H₅⁴⁺ as an irregular planar cluster, lowest π state: a lower bound from the local energy, built term by term

An electron moves around these fixed nuclei, with positions (x, y, z) in bohr:
  1: charge 1 at (0.8, 1.8, 0)
  2: charge 1 at (−0.3, 0.2, 0)
  3: charge 1 at (1.8, −0.5, 0)
  4: charge 1 at (−0.2, −1.8, 0)
  5: charge 1 at (−2.2, 0.3, 0)
E is the lowest level that is odd in z. In atomic units, without the constant repulsion between the nuclei, H = −∇²/2 + V, where V is the sum over the nuclei of −(charge)/(distance from the nucleus). The lowest such state is χ = z times a positive function, as it has no nodes beyond those that its symmetry forces. Since ∇²χ = 0, ∇²(χf) = χΔf, where Δf = ∇²f + 2∇χ·∇f/χ.
A variational calculation with many Gaussians gives E ≈ −1.4887 (computed). The task is to prove a lower bound without a basis set.

Terms that are alike share a coefficient, and are written as sums:
  Σ is over all the nuclei
  Σ_A is over nucleus 1
  Σ_B is over nucleus 2
  Σ_C is over nucleus 3
  Σ_D is over nucleus 4
  Σ_F is over nucleus 5
  Σ_K is over the pair (2, 5), 1.9 apart
  Σ_L is over the pair (1, 2), 1.9 apart
  Σ_M is over the pair (2, 4), 2.0 apart
  Σ_N is over the pair (2, 3), 2.2 apart
  Σ_P is over the pair (1, 3), 2.5 apart
  Σ_T is over the triple (2, 3, 4)
Inside a sum, a, b and d are the electron's distances from the first, second and third nucleus. So |∇a| = 1 and Δa = 4/a, and c = ∇a·∇b is the cosine of the angle between the directions to the two nuclei. Also r² = x² + y² + z².

The local energy of φ = χ exp(−S) is
  W = Hφ/φ = V + ΔS/2 − |∇S|²/2.
For any state ψ of this symmetry, integration by parts gives ⟨ψ|H − W|ψ⟩ = ∫|∇ψ − ψ∇φ/φ|²/2 ≥ 0, so E ≥ inf W (Barta's inequality). Here S must be finite inside the region. It may have cusps, but no kink across a surface, which would add a delta function to W. W is concave in the coefficients of S, so optimizing them is a convex problem with one constraint for each configuration, and only a few constraints are active. Adding a multiple of f to S changes W at the rate Δf/2 − ∇S·∇f. It can raise the best bound by at most its coefficient times the sum of these rates, weighted by the active constraints' Lagrange multipliers. Limits are for ε → 0⁺. Where W diverges, the constraint is that its leading coefficient is not negative, and the rates are those of that coefficient. The rates use the printed coefficients. Multipliers and optimized values are only computed. The multipliers add up to 1, apart from those where W diverges, and negligible ones are left out. “Proved” means that W ≥ the bound was verified for all configurations by interval arithmetic on boxes, with 1/r as a coordinate far away, and with each pole bounded through its coefficient. Proved bounds are rounded down, and the gaps and their percentages come from the bounds and E as printed.

Start with S = α Σ_A(a) + β Σ_B(a) + γ Σ_C(a) + δ Σ_D(a) + η Σ_F(a), a product of orbitals on all the nuclei. W's poles at the nuclei must not be negative, so α ≥ 1/2, β ≥ 1/2, γ ≥ 1/2, δ ≥ 1/2 and η ≥ 1/2. But far away all the ∇a are parallel, so |∇S|² tends to at least 25/4, and the best bound is only −25/8. S needs each cusp only near its own nucleus.

Each new term comes from a scan of simple ones, with additive constants sized from the variational calculation. Every candidate in turn is added, with all the coefficients roughly optimized, and one is picked by how close its bound comes to the computed E, with a penalty for a long formula. The other candidates shown are sampled afterwards, favouring those that gain, but leaving out any that beat it or nearly tie. Pairs of the candidates shown are tried too, though some may be skipped. A pair is kept only if it looks clearly better than those tried that include the term picked and have no tiny coefficient. The search also tries dropping a term that it added earlier. These tries are reported only when they are adopted.

Round 1. About 350 candidates are tried for a term ζf, including these:
  f = ln(Σ_A(exp(−0.6a)) + 2 Σ_B(exp(−0.6a)) + Σ_C(exp(−0.6a)) + Σ_D(exp(−0.6a)) + Σ_F(exp(−0.6a))).
  f = Σ_N((a − b)⁴), Δf = Σ_N(16(a − b)³/a − 16(a − b)³/b + 24(1 − c)(a − b)²).
  f = Σ_P(ab/(2 + a + b)), Δf = Σ_P(4a/(b(2 + a + b)) + 4b/(a(2 + a + b)) + 2c/(2 + a + b) − 2a(3 + c)/(2 + a + b)² − 2b(3 + c)/(2 + a + b)² + 4ab(1 + c)/(2 + a + b)³).
  f = Σ_K((a − b)²), Δf = Σ_K(20 − 8a/b − 8b/a − 4c).
  f = ln(Σ(1/(3 + a))), for which, with m for the sum, ∇m = Σ((−1/(3 + a)²)∇a), Δm = Σ(2/(3 + a)³ − 4/(a(3 + a)²)) and Δf = Δm/m − |∇m|²/m².
  f = Σ_M(ab/(a + b)), Δf = Σ_M(4a/(b(a + b)) + 4b/(a(a + b)) + 2c/(a + b) − 2a(3 + c)/(a + b)² − 2b(3 + c)/(a + b)² + 4ab(1 + c)/(a + b)³).
  f = Σ_P(a/(2 + b)), Δf = Σ_P(4/(a(2 + b)) − 4a/(b(2 + b)²) − 2c/(2 + b)² + 2a/(2 + b)³).
With all the coefficients optimized again:
  f | best ζ | bound
  ln(Σ_A(exp(−0.6a)) + 2 Σ_B(exp(−0.6a)) + Σ_C(exp(−0.6a)) + Σ_D(exp(−0.6a)) + Σ_F(exp(−0.6a))) | −1.3 | −1.509
  Σ_N((a − b)⁴) | −0.014 | −2.039
  Σ_P(ab/(2 + a + b)) | 1.4 | −2.315
  Σ_K((a − b)²) | −0.069 | −2.121
  ln(Σ(1/(3 + a))) | −5.9 | −1.594
  Σ_M(ab/(a + b)) | 0.66 | −1.957
  Σ_P(a/(2 + b)) | −1.7 | −2.507
Keep ln(Σ_A(exp(−0.6a)) + 2 Σ_B(exp(−0.6a)) + Σ_C(exp(−0.6a)) + Σ_D(exp(−0.6a)) + Σ_F(exp(−0.6a))), so that S = α Σ_A(a) + β Σ_B(a) + γ Σ_C(a) + δ Σ_D(a) + η Σ_F(a) + ζ ln(Σ_A(exp(−0.6a)) + 2 Σ_B(exp(−0.6a)) + Σ_C(exp(−0.6a)) + Σ_D(exp(−0.6a)) + Σ_F(exp(−0.6a))).
With ζ = −1.3, η = 0.17, δ = 0.18, γ = 0.17, β = 0.027 and α = 0.175, E ≥ −1.51 is proved, which leaves a gap of 0.021 to the computed E.
At the optimum, the active constraints are:
  (1) (−0.23, 0.3, 1.57), 1.6 from nucleus 2: multiplier 0.79
  (2) (−0.5, −2.8, 0), 1.0 from nucleus 4: multiplier 0.11
  (3) (2.8, −0.6, 0), 1.0 from nucleus 3: multiplier 0.1

Round 2. About 280 candidates are tried for a term κf, including these:
  f = √(10 + r²), Δf = 5/√(10 + r²) − r²/((10 + r²)√(10 + r²)).
  f = ln(Σ(1/(3 + a))).
  f = x²/(1 + r²), Δf = 2/(1 + r²) − 18x²/(1 + r²)² + 8r²x²/(1 + r²)³.
  f = Σ_D(ln(2 + a)), Δf = Σ_D(4/(a(2 + a)) − 1/(2 + a)²).
  f = Σ_C(ln(1 + a²)), Δf = Σ_C(10/(1 + a²) − 4a²/(1 + a²)²).
  f = Σ_T(1/(a + b + d)).
With all the coefficients optimized again:
  f | rates at (1), (2), (3) | weighted sum | best κ | bound
  √(10 + r²) | 0.18, −0.40, −0.40 | 0.058 | 0.32 | −1.4977
  ln(Σ(1/(3 + a))) | 0.0033, 0.055, 0.048 | 0.013 | 1.2 | −1.4956
  x²/(1 + r²) | 0.25, 0.085, −0.49 | 0.16 | 0.019 | −1.5068
  Σ_D(ln(2 + a)) | −0.024, 0.12, −0.13 | −0.019 | −0.28 | −1.5058
  Σ_C(ln(1 + a²)) | −0.091, −0.38, 0.60 | −0.054 | −0.094 | −1.5049
  Σ_T(1/(a + b + d)) | 0.016, 0.035, 0.033 | 0.020 | 0.26 | −1.5046
Keep ln(Σ(1/(3 + a))), so that S = α Σ_A(a) + β Σ_B(a) + γ Σ_C(a) + δ Σ_D(a) + η Σ_F(a) + ζ ln(Σ_A(exp(−0.6a)) + 2 Σ_B(exp(−0.6a)) + Σ_C(exp(−0.6a)) + Σ_D(exp(−0.6a)) + Σ_F(exp(−0.6a))) + κ ln(Σ(1/(3 + a))).
With κ = 1.24, ζ = −1.56, η = 0.18, δ = 0.198, γ = 0.1876, β = 0.0363 and α = 0.1917, E ≥ −1.4959 is proved, which leaves a gap of 0.0072.
At the optimum, the active constraints with the largest multipliers, apart from those where W diverges, are:
  (1) (1.02, −0.06, 1.67), 1.9 from nucleus 3: multiplier 0.515
  (2) (−0.7, −1.16, 1.46), 1.7 from nucleus 4: multiplier 0.26
  (3) (−0.8, 1.5, 0.5), 1.5 from nucleus 2: multiplier 0.16
  (4) (−0.7, −2.6, 0), 0.94 from nucleus 4: multiplier 0.03

Round 3. About 270 candidates are tried for a term νf, including these:
  f = Σ_L(1/(1 + ab)), Δf = Σ_L(−4a/(b(1 + ab)²) − 4b/(a(1 + ab)²) − 2c/(1 + ab)² + 2a²/(1 + ab)³ + 2b²/(1 + ab)³ + 4abc/(1 + ab)³).
  f = 1/(3 + r²), Δf = 8r²/(3 + r²)³ − 10/(3 + r²)².
  f = ln(1 + r²), Δf = 10/(1 + r²) − 4r²/(1 + r²)².
  f = Σ_P(ln(a² + b²)), Δf = Σ_P(20/(a² + b²) − 4a²/(a² + b²)² − 4b²/(a² + b²)² − 8abc/(a² + b²)²).
  f = Σ_K(ln(1 + ab)), Δf = Σ_K(4a/(b(1 + ab)) + 4b/(a(1 + ab)) + 2c/(1 + ab) − a²/(1 + ab)² − b²/(1 + ab)² − 2abc/(1 + ab)²).
  f = Σ_P((a − b)⁴), Δf = Σ_P(16(a − b)³/a − 16(a − b)³/b + 24(1 − c)(a − b)²).
  f = z²/(10 + r²)², Δf = 6/(10 + r²)² − 36z²/(10 + r²)³ + 24r²z²/(10 + r²)⁴.
With all the coefficients optimized again:
  f | best ν | bound
  Σ_L(1/(1 + ab)) | −0.0013 | −1.4955
  1/(3 + r²) | 0.11 | −1.4937
  ln(1 + r²) | −0.017 | −1.4940
  Σ_P(ln(a² + b²)) | −0.0046 | −1.4955
  Σ_K(ln(1 + ab)) | no gain (meaning under about 1% of what is left to gain)
  Σ_P((a − b)⁴) | no gain
  z²/(10 + r²)² | −0.19 | −1.4955
Keep 1/(3 + r²), so that S = α Σ_A(a) + β Σ_B(a) + γ Σ_C(a) + δ Σ_D(a) + η Σ_F(a) + ζ ln(Σ_A(exp(−0.6a)) + 2 Σ_B(exp(−0.6a)) + Σ_C(exp(−0.6a)) + Σ_D(exp(−0.6a)) + Σ_F(exp(−0.6a))) + κ ln(Σ(1/(3 + a))) + ν/(3 + r²).
With ν = 0.106, κ = 1.2, ζ = −1.562, η = 0.175, δ = 0.196, γ = 0.1858, β = 0.045 and α = 0.1893, E ≥ −1.4939 is proved, which leaves a gap of 0.0052.

So far, S = 0.1893 Σ_A(a) + 0.045 Σ_B(a) + 0.1858 Σ_C(a) + 0.196 Σ_D(a) + 0.175 Σ_F(a) − 1.562 ln(Σ_A(exp(−0.6a)) + 2 Σ_B(exp(−0.6a)) + Σ_C(exp(−0.6a)) + Σ_D(exp(−0.6a)) + Σ_F(exp(−0.6a))) + 1.2 ln(Σ(1/(3 + a))) + 0.106/(3 + r²)
gives E ≥ −1.4939. The gap is 0.35% of the binding energy, −E.

The search went further. Those steps are left out, as each gained little or was not proved, but they did lead to a better bound. The best one proved is E ≥ −1.4933, which leaves a gap of 0.0046, and comes from
  S = 0.1914 Σ_A(a) + 0.0444 Σ_B(a) + 0.1852 Σ_C(a) + 0.1887 Σ_D(a) + 0.175 Σ_F(a) − 1.572 ln(Σ_A(exp(−0.6a)) + 2 Σ_B(exp(−0.6a)) + Σ_C(exp(−0.6a)) + Σ_D(exp(−0.6a)) + Σ_F(exp(−0.6a))) + 1.24 ln(Σ(1/(3 + a))) + 0.107/(3 + r²) + 0.03 Σ_D(ln(10 + a²)).